A Delsarte–Yudin test of the axes through the tensor product of simplices with 8 and 8 vertices as a ground state of 1/r⁶ on ℝP⁴⁸

N = 64 undirected axes in ℝ⁴⁹ act as classical particles. Two at an angle θ have the distance r = sin θ. The energy E sums 1/r⁶ over all 2016 pairs, and E₀ is its minimum. The candidate is the axes through the tensor products of unit vectors to the vertices of regular simplices of 8 and 8 points.

Bounds are rounded outwards (lower ones down, upper ones up). Unlike other decimals, differences from a bound (also as percentages) use its printed value.

Inner products multiply. Changing a factor contributes −1/7 and −1/7 respectively, in 7 and 7 ways. For axes these inner products are squared.

With t = cos²θ, a pair has f(t) = 1/(1 − t)³. The zonal polynomials of ℝP⁴⁸ are P₁ = (49t − 1)/48, P₂ = (901t² − 102t + 1)/800, P₃ = (11077t³ − 2915t² + 159t − 1)/8320, … Decimals are calculated from unrounded values, and then rounded.
t | partners n | f | P₁ | P₂ | P₃
1/2401 | 49 | 1.0012505 | −1/49 | 6901/5764801 | −0.00011229
1/49 | 14 | 117649/110592 | 0 | −53/60025 | 1034/7647185
So E/N = ½ Σ n f = 31.97732. The candidate's structure factors S_k = 1 + Σ n P_k are S₁ = 0, S₂ = 1.0463, S₃ = 0.99639, so it's a 1-design. Any configuration's S_k are sums of squares, and for h = Σ c_k P_k,
2E/N = 64c₀ − h(1) + Σ n (f − h) + Σ_(k≥1) c_k S_k.
A bound needs h ≤ f and c₁, c₂, … ≥ 0.

Interpolating f at its own 1/2401, 1/2401, 1/49, 1/49 gives Newton coefficients 1.0012505, 3.0050031, 6.2191129, 10.652719, and h = 1.0696253 + 3.7644639 P₁ + 7.8101522 P₂ + 8.0013198 P₃. It proves E₀/N ≥ 23.905, and misses the candidate by (c₂S₂ + c₃S₃)/2 ≈ 8.07.

With S₁ = 0 the 63 partners have the mean t = 5/1029, so Jensen's inequality suggests a tangent nearby. At t = 1/200, f = 1.0151513 and f′ = 3.0607576, so the tangent is h = 1.0623119 + 2.9982931 P₁. The slack f − h = (40000/1568239201)(t − 1/200)²(239201 − 319600t + 120000t²)/(1 − t)³ is nonnegative on [0, 1). Hence E₀/N ≥ (64c₀ − h(1))/2 ≈ (64 × 1.0623119 − 4.060605)/2, and
31.9636 ≤ E₀/N ≤ 31.9774.

These bounds differ by 0.0138, which is 0.80% of the 1.72 saved over random positions. Of the slack, 23.0% comes from t = 1/2401 and 77.0% from t = 1/49. The candidate is not a ground state: numerical descent reaches a verified E/N ≤ 31.9646, which is below the candidate's E/N by 0.0127, or 92% of the gap. So 31.9636 ≤ E₀/N ≤ 31.9646.